Order of two Bloch levels at Γ in a body-centred cubic lattice with space group Im3̄m

A particle in the infinite continuum has H = −∇² + V, with

V = −0.6 C₁ + 0.5 C₂
C₁ = cos(x + y) + cos(x − y) + cyclic
C₂ = cos 3x cos y + cos 3x cos z + cyclic

Lengths are in units of a/2π and energies of (2πħ/a)²/2m, for a cube of side a. Reciprocal vectors G = (h, j, l) have integer entries with h + j + l even, and |G|² = h² + j² + l².

At Bloch vector k = (0, 0, 0), sector A is even under (x, y, z) → (−x, y, z) and (−x, −y, −z), and odd under (−y, −x, z). Sector B is even under (−x, y, z) and (−y, x, −z), and odd under (y, x, z). Bound their lowest levels, E_A and E_B, and Δ = E_B − E_A. “+ cyclic” adds the two images, under x → y → z → x, of all the terms before it in its sum.

Bounds are rounded outwards (lower ones down, upper ones up). Percentages, and bounds on Δ for this V, come from the printed numbers.

Term by term V ≥ −(0.6×6 + 0.5×6) = −6.6, and subdividing the cell proves V ≥ v = −3.31.

Sector A has symmetrized waves of kinetic energy 2, 4, 6, …, of which 17 are needed.

function | kinetic energy t | mean square
f₁ = cos x cos z − cos y cos z | 2 | 1/2
f₂ = cos 2x − cos 2y | 4 | 1
f₃ = cos 2x cos y cos z − cos x cos 2y cos z | 6 | 1/4
f₄ = cos 2x cos 2z − cos 2y cos 2z | 8 | 1/2
f₅ = cos 3x cos y − cos x cos 3y | 10 | 1/2
f₆ = cos 3x cos z − cos 3y cos z | 10 | 1/2
f₇ = cos x cos 3z − cos y cos 3z | 10 | 1/2
f₈ = cos 3x cos 2y cos z − cos 2x cos 3y cos z | 14 | 1/4
f₉ = cos 3x cos y cos 2z − cos x cos 3y cos 2z | 14 | 1/4
f₁₀ = cos 2x cos y cos 3z − cos x cos 2y cos 3z | 14 | 1/4
f₁₁ = cos 4x − cos 4y | 16 | 1
f₁₂ = cos 4x cos y cos z − cos x cos 4y cos z | 18 | 1/4
f₁₃ = cos 3x cos 3z − cos 3y cos 3z | 18 | 1/2
f₁₄ = cos 4x cos 2z − cos 4y cos 2z | 20 | 1/2
f₁₅ = cos 2x cos 4z − cos 2y cos 4z | 20 | 1/2
f₁₆ = cos 5x cos y − cos x cos 5y | 26 | 1/2
f₁₇ = cos 5x cos z − cos 5y cos z | 26 | 1/2

C₁f₁ = −f₁ + (1/2) f₂ + f₃ + (1/2) f₄
C₂f₁ = (1/4) f₂ + (1/2) f₃ + (1/2) f₄ − (1/2) f₅ − (1/2) f₆ − (1/2) f₈ − (1/2) f₉ + (1/4) f₁₁ + (1/2) f₁₂ + (1/4) f₁₄ + (1/4) f₁₅
Vf₁ = 0.6 f₁ − 0.175 f₂ − 0.35 f₃ − 0.05 f₄ − 0.25 f₅ − 0.25 f₆ − 0.25 f₈ − 0.25 f₉ + 0.125 f₁₁ + 0.25 f₁₂ + 0.125 f₁₄ + 0.125 f₁₅
C₁f₂ = f₁ + 2 f₃ + f₅ + f₆
C₂f₂ = (1/2) f₁ − (1/2) f₅ + (1/2) f₇ − f₈ + f₁₀ + (1/2) f₁₃ + (1/2) f₁₆ + (1/2) f₁₇
Vf₂ = −0.35 f₁ − 1.2 f₃ − 0.85 f₅ − 0.6 f₆ + 0.25 f₇ − 0.5 f₈ + 0.5 f₁₀ + 0.25 f₁₃ + 0.25 f₁₆ + 0.25 f₁₇

So f₁ has energy θ = 2 + 0.6 = 2.6, and squared couplings (after normalization) w₂ = 0.175²×2 = 0.06125, w₃ = 0.35²/2 = 0.06125, w₄ = 0.05² = 0.0025, w₅ = 0.25² = 0.0625, w₆ = 0.25² = 0.0625, w₈ = 0.25²/2 = 0.03125, w₉ = 0.25²/2 = 0.03125, w₁₁ = 0.125²×2 = 0.03125, w₁₂ = 0.25²/2 = 0.03125, w₁₄ = 0.125² = 0.015625 and w₁₅ = 0.125² = 0.015625. Orthogonal to f₁ and f₂, H ≥ t + v ≥ 6 − 3.31 = 2.69. So E = 2.13 is a lower bound if the Schur complement of H − E on f₁ and f₂ is nonnegative. Each other function lowers that by at most the product of its couplings over t + v − E, which leaves 1/2 × [[a, b], [b, c]], with
a = 0.47 − 0.06125/0.56 − 0.0025/2.56 − 0.125/4.56 − 0.0625/8.56 − 0.03125/10.56 − 0.03125/12.56 − 0.03125/14.56 ≥ 0.317
c = 3.74 − 0.72/0.56 − 1.145/4.56 − 0.25/8.56 − 0.0625/12.56 − 0.125/20.56 ≥ 2.162
|b| = |−0.35 − 0.21/0.56 − 0.3625/4.56 − 0.0625/8.56| ≤ 0.812
As a > 0 and ac ≥ b², E_A ≥ 2.13. From above, f₁ + u f₂ has energy (2.6 − 0.7 u + 8 u²)/(1 + 2 u²), and u = 0.12 gives E_A ≤ 2.56.

Sector B starts at t = 2, 6, 8, …, of which 15 are needed.

function | t | mean square
g₁ = cos x sin z − cos y sin z | 2 | 1/2
g₂ = cos 2x cos y sin z − cos x cos 2y sin z | 6 | 1/4
g₃ = cos 2x sin 2z − cos 2y sin 2z | 8 | 1/2
g₄ = cos 3x sin z − cos 3y sin z | 10 | 1/2
g₅ = cos 3x cos 2y sin z − cos 2x cos 3y sin z | 14 | 1/4
g₆ = cos 3x cos y sin 2z − cos x cos 3y sin 2z | 14 | 1/4
g₇ = cos 4x cos y sin z − cos x cos 4y sin z | 18 | 1/4
g₈ = cos 4x sin 2z − cos 4y sin 2z | 20 | 1/2
g₉ = cos 2x sin 4z − cos 2y sin 4z | 20 | 1/2
g₁₀ = cos 4x cos 2y sin 2z − cos 2x cos 4y sin 2z | 24 | 1/4
g₁₁ = cos 5x sin z − cos 5y sin z | 26 | 1/2
g₁₂ = cos 4x cos 3y sin z − cos 3x cos 4y sin z | 26 | 1/4
g₁₃ = cos 3x cos y sin 4z − cos x cos 3y sin 4z | 26 | 1/4
g₁₄ = cos 5x cos 2y sin z − cos 2x cos 5y sin z | 30 | 1/4
g₁₅ = cos 5x cos y sin 2z − cos x cos 5y sin 2z | 30 | 1/4

C₁g₁ = −g₁ + g₂ + (1/2) g₃
C₂g₁ = (1/2) g₂ − (1/2) g₄ − (1/2) g₅ − (1/2) g₆ + (1/2) g₇ + (1/4) g₈ + (1/4) g₉
Vg₁ = 0.6 g₁ − 0.35 g₂ − 0.3 g₃ − 0.25 g₄ − 0.25 g₅ − 0.25 g₆ + 0.25 g₇ + 0.125 g₈ + 0.125 g₉
C₁g₂ = (1/2) g₁ − (1/2) g₂ + (1/2) g₃ + (1/2) g₄ + (1/2) g₅ + (1/2) g₆
C₂g₂ = (1/4) g₁ − (1/2) g₂ − (1/4) g₃ + (1/4) g₅ − (1/4) g₆ − (1/4) g₇ + (1/4) g₉ − (1/4) g₁₀ + (1/4) g₁₁ − (1/4) g₁₂ + (1/4) g₁₃ + (1/4) g₁₄ + (1/4) g₁₅
Vg₂ = −0.175 g₁ + 0.05 g₂ − 0.425 g₃ − 0.3 g₄ − 0.175 g₅ − 0.425 g₆ − 0.125 g₇ + 0.125 g₉ − 0.125 g₁₀ + 0.125 g₁₁ − 0.125 g₁₂ + 0.125 g₁₃ + 0.125 g₁₄ + 0.125 g₁₅

Here θ = 2 + 0.6 = 2.6, and w₂ = 0.35²/2 = 0.06125, w₃ = 0.3² = 0.09, w₄ = 0.25² = 0.0625, w₅ = 0.25²/2 = 0.03125, w₆ = 0.25²/2 = 0.03125, w₇ = 0.25²/2 = 0.03125, w₈ = 0.125² = 0.015625 and w₉ = 0.125² = 0.015625. Keeping g₁ and g₂, with E = 2.491 below 8 − 3.31:
a = 0.109 − 0.09/2.199 − 0.0625/4.199 − 0.0625/8.199 − 0.03125/12.199 − 0.03125/14.199 ≥ 0.0408
c = 1.7795 − 0.180625/2.199 − 0.09/4.199 − 0.105625/8.199 − 0.0078125/12.199 − 0.015625/14.199 − 0.0078125/18.199 − 0.03125/20.199 − 0.015625/24.199 ≥ 1.6586
|b| = |−0.175 − 0.1275/2.199 − 0.075/4.199 − 0.075/8.199 + 0.015625/12.199 − 0.015625/14.199| ≤ 0.2599
As a > 0 and ac ≥ b², E_B ≥ 2.491. From above, g₁ + u g₂ has energy (2.6 − 0.35 u + 3.025 u²)/(1 + 0.5 u²), and u = 0.1 gives E_B ≤ 2.583.

So far −0.069 ≤ Δ ≤ 0.453, which leaves the order open. Now let P project on a sector's n functions of least kinetic energy, listed above or not. Ritz's upper bound ignores the rest. Schur's lower bound keeps the couplings to them, but lowers V to −3.31 among them. Aronszajn's lowers W = V + 3.31 ≥ 0 to WP(PWP)⁻¹PW, and also bounds the second level, which Temple's inequality needs.

sector | n | Ritz (upper) | Schur | Aronszajn | Temple | (upper − best lower)/splitting | time
A | 1 | 2.60 | 0.65 | 0.67 | no bound | 2535% | 4 ms
A | 3 | 2.522 | 2.417 | 2.427 | 2.095 | 125% | 4 ms
A | 7 | 2.473 | 2.451 | 2.451 | 2.315 | 29% | 4 ms
A | 16 | 2.45771 | 2.45691 | 2.45692 | 2.44523 | 1.0% | 5 ms
A | 38 | 2.457007 | 2.456994 | 2.456994 | 2.456687 | 0.017% | 8 ms
A | 85 | 2.45699573 | 2.45699571 | 2.45699571 | 2.45699541 | 2.6×10⁻⁵% | 17 ms
B | 1 | 2.60 | 2.35 | 2.36 | 1.36 | 315% | 4 ms
B | 3 | 2.561 | 2.518 | 2.521 | 2.474 | 53% | 4 ms
B | 8 | 2.5363 | 2.5324 | 2.5324 | 2.5202 | 5.1% | 4 ms
B | 19 | 2.533198 | 2.533109 | 2.533111 | 2.532491 | 0.11% | 5 ms
B | 46 | 2.53311733 | 2.53311715 | 2.53311715 | 2.53311459 | 0.00024% | 10 ms

Hence 0.07612142 ≤ Δ ≤ 0.07612162, and A is lower. Among all the levels at this k (uncertified), E_A is shared by bands 9 and 10 and E_B is shared by bands 11 to 13.

First-order perturbation theory gives Δ = 0, missing the splitting. Second order gives 2.6 − 0.06125/2 − 0.06125/4 − 0.0025/6 − 0.125/8 − 0.0625/12 − 0.03125/14 − 0.03125/16 − 0.03125/18 ≈ 2.527 for A, which is provably too high, by about 92% of |Δ|. For B it gives 2.6 − 0.06125/4 − 0.09/6 − 0.0625/8 − 0.0625/12 − 0.03125/16 − 0.03125/18 ≈ 2.553, which is provably too high, by about 26% of |Δ|.

With λV in place of V, the two unrounded second-order sums predict Δ ≈ 0.02609 λ².

λ | predicted | certified Δ
−1 | 0.0261 | [0.0131, 0.0132]
0.25 | 0.00163 | [0.00204, 0.00205]
0.5 | 0.00652 | [0.0105, 0.0106]
1 | 0.0261 | [0.0761, 0.0762]
2 | 0.104 | [0.736, 0.737]
4 | 0.417 | [1.68, 1.69]